Quantum bond vibrations in a C₂₀H₁₄²⁻ skeleton with one six-membered ring and three seven-membered rings

In a Su–Schrieffer–Heeger model without Coulomb terms, 22 π electrons in all, each of spin ½, move on 20 carbon atoms, bonded along 1–2–3–4–5–6–7–8–9–10–11–12–1, 3–20–19–18–17–5, 4–10, 6–16–15–14–13–7. The one-electron matrix h has −t on each of the 23 bonds, and each t is the coordinate of its own untruncated oscillator, with the potential (t − 1)²/κ and the quantum ω. In units of an unstrained bond's hopping, κ = 0.6 and ω = 0.1. Enclose the ground energy E, counted from the free oscillators' zero-point energy.

Bounds are rounded outwards (lower ones down, upper ones up), and both terms of a bond's energy are rounded so as to lower it. The tables' gaps come from the printed numbers.

At t = 1, det(x + h) = (x + 1)(x¹⁹ − x¹⁸ − 22x¹⁷ + 22x¹⁶ + 199x¹⁵ − 199x¹⁴ − 960x¹³ + 954x¹² + 2682x¹¹ − 2608x¹⁰ − 4422x⁹ + 4074x⁸ + 4233x⁷ − 3443x⁶ − 2270x⁵ + 1368x⁴ + 657x³ − 173x² − 87x − 7). The occupied Hückel levels are −2.481, −2.120, −1.838, −1.622, −1.427, −1.320, −1.234, −0.886, −0.636, 0.115, 0.261, which before rounding give −26.374. A Lewis structure that doubles 1–2, 3–20, 4–10, 5–17, 6–16, 7–13, 8–9, 11–12, 14–15, at t = 1.6, gives E ≤ −9·2.6 = −23.4.

At any geometry the electrons' energy is at least −tr|X| + 2μ, with X = h − μ, and tr|X| ≤ tr(A + XA⁻¹X)/2 for every matrix A > 0. That is quadratic in the t's, so H lies above a set of softened harmonic oscillators. For μ = 0 and a diagonal A, each atom adds −A/2. A bond gains −ct², with c the mean of 1/A on its two atoms, and its ground energy is −c/(1 − κc) + (ω/2)(√(1 − κc) − 1).
A = 2.1, as in McClelland's bound, gives E ≥ −20·1.05 − 23(0.6667 + 0.0078) = −36.5135. Better, take A = 2 on the 14 atoms with two bonds and 2.4 on the six atoms with three bonds:
ten bonds of type 2–2: c = 1/2, 1 − κc = 7/10, energy −0.7143 − 0.0082
eight bonds of type 2–3: c = 11/24, 1 − κc = 29/40, energy −0.6322 − 0.0075
five bonds of type 3–3: c = 5/12, 1 − κc = 3/4, energy −0.5556 − 0.0067
So E ≥ −(14·2 + 6·2.4)/2 − 10·0.7225 − 8·0.6397 − 5·0.5623 = −36.3541.

From above, relaxing the bonds to t = 1 + κp, with p the bond order, moves the levels to −3.27, −2.85, −2.48, −2.22, −1.94, −1.77, −1.64, −1.25, −0.93, 0.14, 0.32, at an elastic cost of 4.718. From the unrounded levels, that determinant gives E ≤ −31.051, and mixing in states with one phonon and one electron–hole pair gives E ≤ −31.136 (30 ms). The unrounded levels' HOMO–LUMO gap goes from 0.194 to 0.387. The tables give upper minus lower bound relative to the upper bound's gain over Hückel, here 4.762. The choice A = |X|, with μ at the Fermi level, makes the inequality exact at one geometry. At the relaxed one its diagonal is 1.73, 1.74, 2.01, 1.93, 2.00, 2.07, 2.10, 1.72, 1.77, 2.03, 1.70, 1.78, 1.80, 1.84, 1.84, 1.81, 1.70, 1.78, 1.73, 1.73. The first two rows are worked above, and the last bound is a separate certificate with a full matrix A.
A | E ≥ | gap
a number | −36.5135 | 113%
by number of bonds | −36.3541 | 110%
|X| with every t ≈ 1.34 | no bound: the oscillators are unstable | undefined
|X| at the relaxed geometry | no bound: the oscillators are unstable | undefined
optimized (20 ms) | −31.524 | 8.1%

The optimized A leaves frequencies of 0.35 to 0.85 times ω. Against the determinant it loses 0.473, 15% of that in the potential's minimum and 85% in zero-point energy, while the phonon admixture gains 0.085. Uncertified:
bonds | Hückel p | relaxed t | mean t in the lower bound
1–2 | 0.63 | 1.38 | 1.39
1–12 | 0.57 | 1.33 | 1.34
2–3 | 0.57 | 1.36 | 1.33
3–4 | 0.39 | 1.17 | 1.23
3–20 | 0.54 | 1.34 | 1.32
4–5 | 0.58 | 1.38 | 1.32
4–10 | 0.53 | 1.34 | 1.30
5–6 | 0.42 | 1.22 | 1.24
5–17 | 0.49 | 1.28 | 1.31
6–7 | 0.51 | 1.33 | 1.30
6–16 | 0.62 | 1.38 | 1.37
7–8 | 0.47 | 1.23 | 1.27
7–13 | 0.61 | 1.38 | 1.36
8–9 | 0.72 | 1.48 | 1.44
9–10 | 0.51 | 1.27 | 1.30
10–11 | 0.48 | 1.28 | 1.30
11–12 | 0.67 | 1.42 | 1.40
13–14, 15–16 | 0.66 | 1.39 | 1.40
14–15 | 0.64 | 1.40 | 1.38
17–18 | 0.69 | 1.43 | 1.40
18–19 | 0.55 | 1.32 | 1.33
19–20 | 0.66 | 1.39 | 1.39

one change | range of relaxed t | E ≥, relaxed A | E ≥, optimized A | E ≤ | gap
ω = 0.03 | as above | unstable | −31.220 | −31.079 | 3.0%
ω = 0.3 | as above | unstable | −32.241 | −31.267 | 20%
ω = 0.5 | as above | unstable | −32.860 | −31.372 | 30%
ω = 1 | as above | unstable | −34.217 | −31.571 | 51%
κ = 0.1 | 1.04 to 1.07 | −27.256 | −27.249 | −27.168 | 10%
κ = 0.2 | 1.07 to 1.15 | −28.135 | −28.113 | −27.961 | 9.6%
κ = 0.3 | 1.10 to 1.23 | −29.014 | −28.970 | −28.754 | 9.1%
κ = 1.2 | 1.21 to 2.04 | unstable | −36.668 | −35.937 | 7.6%
κ = 1.5 | 1.21 to 2.33 | unstable | −39.293 | −38.357 | 7.8%